Two-sided bounds for a Dirac particle in an inverse cube root

In the continuum in three dimensions (ħ = c = 1, unit mass), the radial Dirac equations are G′ + κG/r = (1 + E − V)F and F′ − κF/r = (1 − E + V)G, with V = −1/r^(1/3). Bound the lowest level above −1 for κ = −1 (1s1/2), κ = −2 (2p3/2) and κ = 1 (2p1/2). Errors are relative to the binding energy 1 − E.

Bounds are rounded outwards (lower ones down, upper ones up). Errors come from the printed numbers.

Eliminating F shows that Q = ∫[(G′ + κG/r)²/(1 + E − V) + (1 − E + V)G²] dr vanishes on an eigenfunction. Its denominator is positive for E > −1, as V ≤ 0. Completing the square with any guess y(r) for −F/G gives Q ≥ ∫(1 + y²)(L − E)G² dr, where L = V + (1 − y² + y′ − 2κy/r)/(1 + y²). So E ≥ inf L. Since Q falls as E rises, any G with Q < 0 at a trial energy under 1 puts a level below it (Talman's minimax). Averages are taken in G². From a simple start, and with coefficients from convex optimization, each step adds the term that does best and can be rounded and proved in interval arithmetic, with near ties going to the shorter formula. A few of the others, picked by rank, are compared with it, using unrounded and uncertified optima. The tables give L at a few radii, the lower bound's error, and the time to round and prove it. Errors are measured from the middle of a validated node count's interval.

Take κ = −1 (1s1/2).
1. With y = 0.26, L = V + (0.9324 + 0.52/r)/1.0676 ≥ 0.321, tightest at r ≈ 1.8.
2. Adding 1/(2 + r) removes 95% of the error. That gain would be 96% as large with e^(−0.5r) and 59% with r e^(−r). With y = 0.4 − 0.639/(2 + r), y′ + 2y/r = 0.8/r − 0.639(4 + r)/(r(2 + r)²) and L ≥ 0.3613, tightest at r ≈ 2.8.
3. Adding r/√(4 + r²) removes 43% of the error. That gain would be 92% as large with r e^(−2r) and 32% with r/(25 + r²). With y = 0.48 − 0.804/(2 + r) − 0.054r/√(4 + r²), y′ + 2y/r = 0.96/r − 0.804(4 + r)/(r(2 + r)²) − 0.108(6 + r²)/(4 + r²)^(3/2) and L ≥ 0.3622, tightest at r ≈ 1.1 and 3.7.
4. Adding e^(−0.5r) removes 66% of the error. That gain would be 99.9% as large with r/√(25 + r²) and 86% with r/√(1 + r²). With y = 0.504 − 1.06/(2 + r) − 0.0467r/√(4 + r²) + 0.0928e^(−0.5r), y′ + 2y/r = 1.008/r − 1.06(4 + r)/(r(2 + r)²) − 0.0934(6 + r²)/(4 + r²)^(3/2) + 0.0464(4/r − 1)e^(−0.5r) and L ≥ 0.36299, tightest at r ≈ 2.0 and 4.8.
A node count gives 0.363392 < E < 0.363393.
step | L(0.5) | L(1.3) | L(2.5) | L(4.1) | L(7) | error | time
1 | 0.588 | 0.332 | 0.331 | 0.367 | 0.420 | 6.7% | 20 ms
2 | 0.3652 | 0.3628 | 0.3615 | 0.3631 | 0.3738 | 0.33% | 70 ms
3 | 0.3698 | 0.3624 | 0.3626 | 0.3623 | 0.3666 | 0.19% | 0.3 s
4 | 0.36388 | 0.36315 | 0.36302 | 0.36304 | 0.36341 | 0.063% | 0.3 s
G = r e^(−0.54r) has ⟨V⟩ ≈ −0.771836 and ⟨0.54²/(1.3655 − V)⟩ ≈ 0.137273, whose sum is below −0.6345, so E ≤ 0.3655 (0.33%). G = r e^(−0.601√(r² + 1)) has ⟨V⟩ ≈ −0.7731697 and ⟨(0.601r/√(1 + r²))²/(1.36367 − V)⟩ ≈ 0.1368351, whose sum is below −0.63633, so E ≤ 0.36367 (0.044%). The Schrödinger equation gives about 0.36851, rest mass included, which these bounds exclude even without the node count.

Take κ = −2 (2p3/2).
1. With y = 0.23, L = V + (0.9471 + 0.92/r)/1.0529 ≥ 0.487, tightest at r ≈ 4.2.
2. Adding 1/(5 + r) removes 98% of the error. That gain would be 97% as large with e^(−0.2r). With y = 0.367 − 1.4056/(5 + r), y′ + 4y/r = 1.468/r − 1.4056(20 + 3r)/(r(5 + r)²) and L ≥ 0.50324, tightest at r ≈ 2.7 and 6.3.
3. Adding r/(4 + r²) removes 72% of the error. That gain would be 79% as large with r e^(−2r). With y = 0.3729 − 1.575/(5 + r) + 0.0611r/(4 + r²), y′ + 4y/r = 1.4916/r − 1.575(20 + 3r)/(r(5 + r)²) + 0.0611(20 + 3r²)/(4 + r²)² and L ≥ 0.50352, tightest at r ≈ 2.9 and 6.4.
A node count gives 0.503626 < E < 0.503627.
step | L(1) | L(3.1) | L(4.9) | L(7.4) | L(10) | error | time
1 | 0.773 | 0.496 | 0.489 | 0.504 | 0.523 | 3.3% | 10 ms
2 | 0.5255 | 0.50330 | 0.50334 | 0.50335 | 0.50438 | 0.078% | 0.1 s
3 | 0.50391 | 0.50353 | 0.50357 | 0.50357 | 0.50427 | 0.021% | 0.3 s
G = r² e^(−0.47r) has ⟨V⟩ ≈ −0.600462 and ⟨0.47²/(1.5047 − V)⟩ ≈ 0.105153, whose sum is below −0.4953, so E ≤ 0.5047 (0.22%). G = r² e^(−0.538√(r² + 6.25)) has ⟨V⟩ ≈ −0.6010948 and ⟨(0.538r/√(6.25 + r²))²/(1.50373 − V)⟩ ≈ 0.1048230, whose sum is below −0.49627, so E ≤ 0.50373 (0.021%).

Take κ = 1 (2p1/2).
1. With y = −0.3, L = V + (0.91 + 0.6/r)/1.09 ≥ 0.316, tightest at r ≈ 2.1.
2. Adding r/(0.5 + r) removes 98% of the error. That gain would be 97% as large with 1/(0.2 + r). With y = −3.4 + 3.694r/(0.5 + r), y′ − 2y/r = 6.8/r − 7.388(1 + 4r)/(1 + 2r)² and L ≥ 0.4893, tightest at r ≈ 5.2.
3. Adding r/(25 + r²) removes 63% of the error. That gain would be 77% as large with r e^(−0.2r). With y = −3.496 + 3.86r/(0.5 + r) − 0.543r/(25 + r²), y′ − 2y/r = 6.992/r − 7.72(1 + 4r)/(1 + 2r)² + 0.543(25 + 3r²)/(25 + r²)² and L ≥ 0.4918, tightest at r ≈ 1.4, 4.2 and 8.6.
A node count gives 0.493244 < E < 0.493245.
step | L(1) | L(2.6) | L(4.5) | L(6.9) | L(10) | error | time
1 | 0.385 | 0.319 | 0.351 | 0.389 | 0.426 | 35% | 20 ms
2 | 0.4995 | 0.4947 | 0.4898 | 0.4916 | 0.5016 | 0.78% | 0.1 s
3 | 0.4999 | 0.4930 | 0.4919 | 0.4920 | 0.4920 | 0.29% | 0.3 s
G = r² e^(−0.51r) has ⟨V⟩ ≈ −0.6170348 and ⟨(3/r − 0.51)²/(1.49371 − V)⟩ ≈ 0.1107378, whose sum is below −0.50629, so E ≤ 0.49371 (0.092%). G = r^2.2 e^(−0.553r) has ⟨V⟩ ≈ −0.6155903 and ⟨(3.2/r − 0.553)²/(1.4934 − V)⟩ ≈ 0.1089821, whose sum is below −0.5066, so E ≤ 0.4934 (0.031%).

Without the node counts, the best bounds above put E(−2) − E(−1) between 0.13985 and 0.14074, and E(1) − E(−2) between −0.0120 and −0.0101, which fixes the sign of this spin–orbit splitting.